Lehmann's and Ritz's bounds from two functions for a quadratic-plus-quartic potential in two dimensions

(a) A particle in two dimensions has H = −∇² + V with V = r⁴/20 + r²/2 (ħ²/2m = 1). E₀ < E₁ < … are its levels with angular momentum ℓ = 1. Enclose E₀ and E₁ with 2 × 2 matrices.
(b) As in (a), with V = r⁴/5 + r²/2.

Bounds, including those on roots, are rounded outwards (lower ones down, upper ones up). Percentage gaps come from the rounded numbers as printed.

(a) Writing ψ = re^(iθ)f(r) makes f a radial function in 4 dimensions, with ∇²f = f″ + 3f′/r and weight r³.

The harmonic potential V₀ = r² has levels eₙ = 4n + 4. Since
  V − V₀ + 5/4 = r⁴/20 − r²/2 + 5/4 = (1/20)(r² − 5)² ≥ 0
min–max gives E₂ ≥ 12 − 5/4 = 43/4.

Put K = H − 43/4, and take χ₁ = φ = e^(−r²/2) and χ₂ = r²φ. Then Kχ₁ = (r⁴/20 − r²/2 − 27/4)φ and Kχ₂ = (r⁶/20 − r⁴/2 − 11r²/4 − 8)φ. Averaging over the normalized φ², ⟨rⁿ⁺²⟩/⟨rⁿ⟩ = (n + 4)/2, so ⟨r²⟩ = 2, ⟨r⁴⟩ = 6, ⟨r⁶⟩ = 24, ⟨r⁸⟩ = 120, ⟨r¹⁰⟩ = 720 and ⟨r¹²⟩ = 5040. Then
  A₁₁ = (χ₁, Kχ₁) = ⟨r⁴/20 − r²/2 − 27/4⟩ = 3/10 − 1 − 27/4 = −149/20
  A₁₂ = (χ₁, Kχ₂) = ⟨r⁶/20 − r⁴/2 − 11r²/4 − 8⟩ = 6/5 − 3 − 11/2 − 8 = −153/10
  A₂₂ = (χ₂, Kχ₂) = ⟨r⁸/20 − r⁶/2 − 11r⁴/4 − 8r²⟩ = 6 − 12 − 33/2 − 16 = −77/2
  B₁₁ = (Kχ₁, Kχ₁) = ⟨r⁸/400 − r⁶/20 − 17r⁴/40 + 27r²/4 + 729/16⟩ = 3/10 − 6/5 − 51/20 + 27/2 + 729/16 = 4449/80
  B₁₂ = (Kχ₁, Kχ₂) = ⟨r¹⁰/400 − r⁸/20 − 9r⁶/40 + 87r⁴/20 + 361r²/16 + 54⟩ = 9/5 − 6 − 27/5 + 261/10 + 361/8 + 54 = 925/8
  B₂₂ = (Kχ₂, Kχ₂) = ⟨r¹²/400 − r¹⁰/20 − r⁸/40 + 39r⁶/20 + 249r⁴/16 + 44r² + 64⟩ = 63/5 − 36 − 3 + 234/5 + 747/8 + 88 + 64 = 10631/40
and the overlaps are S = [[1, 2], [2, 6]]. A is negative definite, with determinant 10547/200.

Write E = 43/4 − s. Ritz's det(A + sS) = 0 is 400s² − 4400s + 10547 = 0, with roots of at least 7.4704 and 3.5295. Lehmann's det(B + sA) = 0 is 168752s² − 1865536s + 4516069 = 0, with roots of at most 7.4746 and 3.5804. The latter is Ritz's method for 1/K on the vectors Kχ, and gives lower bounds on E₀ and E₁, since K has no third negative level.

So 3.2754 ≤ E₀ ≤ 3.2796 and 7.1696 ≤ E₁ ≤ 7.2205, gaps of 0.11% and 1.3% of the numerical spacing. The uncertified numerical values are 3.27601 and 7.20089.

(b) The harmonic potential V₀ = 9r²/4 has levels eₙ = (3/2)(4n + 4). Since
  V − V₀ + 23/6 = r⁴/5 − 7r²/4 + 23/6 = (1/5)(r² − 35/8)² + 1/192 ≥ 0
min–max gives E₂ ≥ 18 − 23/6 = 85/6.

Put K = H − 85/6, and take χ₁ = φ = e^(−3r²/4) and χ₂ = r²φ. Then Kχ₁ = (r⁴/5 − 7r²/4 − 49/6)φ and Kχ₂ = (r⁶/5 − 7r⁴/4 − 13r²/6 − 8)φ. Averaging over the normalized φ², ⟨rⁿ⁺²⟩/⟨rⁿ⟩ = (n + 4)/3, so ⟨r²⟩ = 4/3, ⟨r⁴⟩ = 8/3, ⟨r⁶⟩ = 64/9, ⟨r⁸⟩ = 640/27, ⟨r¹⁰⟩ = 2560/27 and ⟨r¹²⟩ = 35840/81. Then
  A₁₁ = (χ₁, Kχ₁) = ⟨r⁴/5 − 7r²/4 − 49/6⟩ = 8/15 − 7/3 − 49/6 = −299/30
  A₁₂ = (χ₁, Kχ₂) = ⟨r⁶/5 − 7r⁴/4 − 13r²/6 − 8⟩ = 64/45 − 14/3 − 26/9 − 8 = −212/15
  A₂₂ = (χ₂, Kχ₂) = ⟨r⁸/5 − 7r⁶/4 − 13r⁴/6 − 8r²⟩ = 128/27 − 112/9 − 52/9 − 32/3 = −652/27
  B₁₁ = (Kχ₁, Kχ₁) = ⟨r⁸/25 − 7r⁶/10 − 49r⁴/240 + 343r²/12 + 2401/36⟩ = 128/135 − 224/45 − 49/90 + 343/9 + 2401/36 = 10825/108
  B₁₂ = (Kχ₁, Kχ₂) = ⟨r¹⁰/25 − 7r⁸/10 + 239r⁶/240 + 989r⁴/60 + 1141r²/36 + 196/3⟩ = 512/135 − 448/27 + 956/135 + 1978/45 + 1141/27 + 196/3 = 19687/135
  B₂₂ = (Kχ₂, Kχ₂) = ⟨r¹²/25 − 7r¹⁰/10 + 527r⁸/240 + 263r⁶/60 + 1177r⁴/36 + 104r²/3 + 64⟩ = 7168/405 − 1792/27 + 4216/81 + 4208/135 + 2354/27 + 416/9 + 64 = 10438/45
and the overlaps are S = [[1, 4/3], [4/3, 8/3]]. A is negative definite, with determinant 82874/2025.

Write E = 85/6 − s. Ritz's det(A + sS) = 0 is 900s² − 13200s + 41437 = 0, with roots of at least 10.1148 and 4.5518. Lehmann's det(B + sA) = 0 is 1491732s² − 22238540s + 72279187 = 0, with roots of at most 10.1201 and 4.7879.

So 4.0465 ≤ E₀ ≤ 4.0519 and 9.3787 ≤ E₁ ≤ 9.6149, gaps of 0.099% and 4.3% of the numerical spacing. The uncertified numerical values are 4.04789 and 9.48784.